SU(3) electrons at fillings 1/3, 9/10 and 11/10 of the lowest Landau level, between two metal gates

Electrons with three degenerate flavours on the infinite plane are confined to the lowest Landau level, with ν particles per flux quantum. Lengths are in magnetic lengths ℓ, and energies in e²/ℓ. Metal planes lie at distance 10 on both sides. The pair potential is v(r) = Σⱼ (−1)ʲ/√(r² + 400j²), summed over all integers j, with transform v̂(k) = 2π tanh(10k)/k. We bound ε, the least interaction energy per particle less the uniform mean field, over all flavour states, in this projected model.

Bounds are rounded outwards: lower ones and their terms down, and upper ones (the trial states' energies) up. Gaps and percentages come from the printed numbers.

The guiding centres Rⱼ have a structure factor s = ⟨|Σⱼ exp(ik·Rⱼ)|²⟩/N ≥ 0, averaged over angles and without the mean density's peak. Write x = k² and [f] = ∫s f exp(−x/2) dx. A particle has on average aₘ = 2ν − 2(−1)ᵐ + [Lₘ] ≥ 0 partners of relative angular momentum m, with Laguerre's Lₘ(x). Swapping a pair's flavours gives −(−1)ᵐ, so the SU(3) generators' structure factor, also nonnegative, has moments [Lₘ]′ = 16/3 − (4/3)aₘ for even m and −16/3 + (2/3)aₘ for odd m. With U = v̂/(4π), ε = ε₀ + [U]/2, where ε₀ = −½∫U exp(−x/2) dx = −0.59212, rounded down. Since s ≥ 0, any W ≤ U has [W] ≤ [U], and any Y ≥ 0 has [Y] ≥ 0. A certificate is a W whose moment the constraints bound from below. Interval arithmetic proves each inequality for all x > 0.

ν = 1/3.
W = 0.38L₀ + 0.05L₁ = 0.43 − 0.05x ≤ U

x | 0.5 | 1 | 2 | 3 | 4 | 7 | 10 | 15
U | 0.7071 | 0.5000 | 0.3536 | 0.2887 | 0.2500 | 0.1890 | 0.1581 | 0.1291
W | 0.4050 | 0.3800 | 0.3300 | 0.2800 | 0.2300 | 0.0800 | −0.0700 | −0.3200

So [W] = 0.66 − 0.86ν + 0.38a₀ + 0.05a₁, and ε ≥ −0.59212 + 0.18666 = −0.40546.

ν = 9/10.
W = 0.185L₀ + 0.001L₃ = 0.186 − 0.003x + 0.003x²/2 − 0.001x³/6 ≤ U

x | 0.5 | 1 | 2 | 2.9 | 4 | 8.5 | 15
U | 0.7071 | 0.5000 | 0.3536 | 0.2936 | 0.2500 | 0.1715 | 0.1291
W | 0.1849 | 0.1843 | 0.1847 | 0.1859 | 0.1873 | 0.1665 | −0.0840

So [W] = 0.368 − 0.372ν + 0.185a₀ + 0.001a₃, and ε ≥ −0.59212 + 0.01660 = −0.57552.

ν = 11/10. No short certificate was found that gains much.

Upper bounds come from Hartree–Fock states with full flavours and one partly filled. Uniform occupation f of a flavour gives its particles fε₀. Each crystal starts as named and is iterated towards self-consistency, which changes its pattern where marked. One crystal with nearly the same aₘ as another is left out.

State | ν = 1/3 | ν = 9/10 | ν = 11/10
uniform occupation | −0.1973 | −0.5329 | −0.5436
stripes | −0.3273 (period 4.3) | −0.5454 (period 6.7) | −0.5538 (period 6.7)
triangular Wigner crystal | −0.3540 | −0.5489 (of holes) | −0.5567
triangular crystal of 2-particle bubbles | −0.3179 | – | −0.5559 (relaxed to a honeycomb)

Optimized lower bounds follow, first from the pair constraints up to a given m, and last with one group of them left out.

Constraints | ν = 1/3 | ν = 9/10 | ν = 11/10 | Time
s ≥ 0 alone | −0.5922 | −0.5922 | −0.5922 | –
m ≤ 1 | −0.3997 | −0.5810 | −0.5922 | 0.05 s
m ≤ 3 | −0.3896 | −0.5751 | −0.5922 | 0.05 s
m ≤ 5 | −0.3896 | −0.5749 | −0.5922 | 0.07 s
m ≤ 7 | −0.3896 | −0.5749 | −0.5922 | 0.09 s
m ≤ 11 | −0.3893 | −0.5748 | −0.5922 | 0.2 s
m ≤ 15 | −0.3893 | −0.5748 | −0.5922 | 0.2 s
m ≤ 19 | −0.3893 | −0.5748 | −0.5922 | 0.2 s
m ≤ 18 without aₘ ≥ 0 | −0.5922 | −0.5922 | −0.5922 | –
m ≤ 19 without the flavour channel | −0.3893 | −0.5748 | −0.5922 | –

With gaps relative to the best trial energy:
At ν = 1/3, −0.3893 ≤ ε ≤ −0.3540 (10%); at maximal polarization, the pair constraints of the one partly filled flavour give ε ≥ −0.3883.
At ν = 9/10, −0.5748 ≤ ε ≤ −0.5489 (4.7%); at maximal polarization, the pair constraints of the one partly filled flavour give ε ≥ −0.5495.
At ν = 11/10, −0.5922 ≤ ε ≤ −0.5567 (6.4%); at maximal polarization, the pair constraints of the one partly filled flavour give ε ≥ −0.5573.

The first amplitudes at the relaxations' optima are uncertified, and 0 means under 0.0005. They're left out for ν = 11/10.

m | 0 | 1 | 2 | 3 | 4 | 5 | 6 | 7
pseudopotential Vₘ | 0.817 | 0.375 | 0.264 | 0.209 | 0.175 | 0.151 | 0.134 | 0.120
ν = 1/3: aₘ with pair constraints | 0 | 0 | 0 | 0 | 0.49 | 5.36 | 0.12 | 0
in the best trial state | 0 | 0.28 | 0 | 1.40 | 0 | 2.08 | 0 | 1.52
ν = 9/10: aₘ with pair constraints | 0 | 2.34 | 3.65 | 0 | 0 | 2.91 | 5.15 | 1.24
in the best trial state | 0 | 3.56 | 0 | 3.56 | 0 | 3.56 | 0 | 3.56